A dodecomino in the magnetic field B = 1.5

· ■ ■ ·
■ ■ ■ ■
■ ■ ■ ·
■ ■ ■ ·

These unit squares have the origin at the picture's lower left corner. Bound the lowest eigenvalue λ₁ of the continuum (−i∇ − A)², with curl A = B and hard walls.

Bounds, including that on |A|, are rounded outwards (lower ones down, upper ones up). Percentages come from the printed bounds.

The flux is 1.5×12/2π = 2.86 quanta. Take A = B(−0.5y + 0.9, 0.5x − 0.9).

hull corner | A/B | squared
(0, 0) | (0.9, −0.9) | 1.62
(3, 0) | (0.9, 0.6) | 1.17
(4, 2) | (−0.1, 1.1) | 1.22
(4, 3) | (−0.6, 1.1) | 1.57
(3, 4) | (−1.1, 0.6) | 1.57
(1, 4) | (−1.1, −0.4) | 1.37
(0, 3) | (−0.6, −0.9) | 1.17

So |A| ≤ 1.28B, and by the triangle inequality no √λₙ moves faster than 1.28 per unit of B. If the bound so carried for level n exceeds Ritz value n − 1, Lehmann–Goerisch restores tight lower bounds below n. Each step thus spends at least one level. At B = 0, where Lehmann–Goerisch starts the chain from Liu's bound on a higher level, 1.8897 ≤ λ₁ ≤ 1.8899. Each row carries one bound to the next field, checks it against the Ritz value below it, and encloses λ₁ there.

at the old B | new B | carried bound | Ritz | λ₁
λ₁₉ ≥ 25.64 | 0.09 | (√25.64 − 0.1152)² ≥ 24.48 | λ₁₈ ≤ 24.35 | 1.891 to 1.892
λ₁₇ ≥ 23.98 | 0.3 | (√23.98 − 0.2688)² ≥ 21.41 | λ₁₆ ≤ 21.28 | 1.904 to 1.905
λ₁₆ ≥ 21.18 | 0.32 | (√21.18 − 0.0256)² ≥ 20.94 | λ₁₅ ≤ 20.85 | 1.906 to 1.907
λ₁₅ ≥ 20.65 | 0.44 | (√20.65 − 0.1536)² ≥ 19.27 | λ₁₄ ≤ 19.15 | 1.921 to 1.922
λ₁₄ ≥ 19.09 | 0.46 | (√19.09 − 0.0256)² ≥ 18.86 | λ₁₃ ≤ 18.71 | 1.924 to 1.925
λ₁₃ ≥ 18.63 | 0.56 | (√18.63 − 0.128)² ≥ 17.54 | λ₁₂ ≤ 17.46 | 1.941 to 1.942
λ₁₂ ≥ 17.36 | 0.7 | (√17.36 − 0.1792)² ≥ 15.89 | λ₁₁ ≤ 15.74 | 1.970 to 1.971
λ₁₁ ≥ 15.70 | 0.8 | (√15.70 − 0.128)² ≥ 14.70 | λ₁₀ ≤ 14.55 | 1.995 to 1.996
λ₁₀ ≥ 14.47 | 0.91 | (√14.47 − 0.1408)² ≥ 13.41 | λ₉ ≤ 13.29 | 2.026 to 2.027
λ₉ ≥ 13.22 | 1.02 | (√13.22 − 0.1408)² ≥ 12.21 | λ₈ ≤ 12.17 | 2.060 to 2.061
λ₈ ≥ 12.12 | 1.09 | (√12.12 − 0.0896)² ≥ 11.50 | λ₇ ≤ 11.39 | 2.084 to 2.085
λ₇ ≥ 11.35 | 1.28 | (√11.35 − 0.2432)² ≥ 9.770 | λ₆ ≤ 9.614 | 2.156 to 2.157
λ₆ ≥ 9.551 | 1.47 | (√9.551 − 0.2432)² ≥ 8.106 | λ₅ ≤ 8.030 | 2.239 to 2.240
λ₅ ≥ 8.007 | 1.5 | (√8.007 − 0.0384)² ≥ 7.791 | λ₄ ≤ 6.985 | 2.25363 to 2.25379

After 14 steps with 1431 quintic functions (3.9 s), 2.25363 ≤ λ₁ ≤ 2.25379, a width of 0.044% of the magnetic shift, which is about 2.25379 − 1.8897 = 0.36409. Also 3.633 ≤ λ₂ ≤ 3.634 and 5.500 ≤ λ₃ ≤ 5.502. The Landau bound λ₁ ≥ B reaches 67% of λ₁, and the diamagnetic bound, which is the field-free 1.8897, reaches 84%. Uncertified, the field-free state has the position covariance C ≈ [0.307, 0.069; 0.069, 0.442], so its shift B² det C/tr C ≈ 0.393 in the best linear gauge is 1.08 times the true one.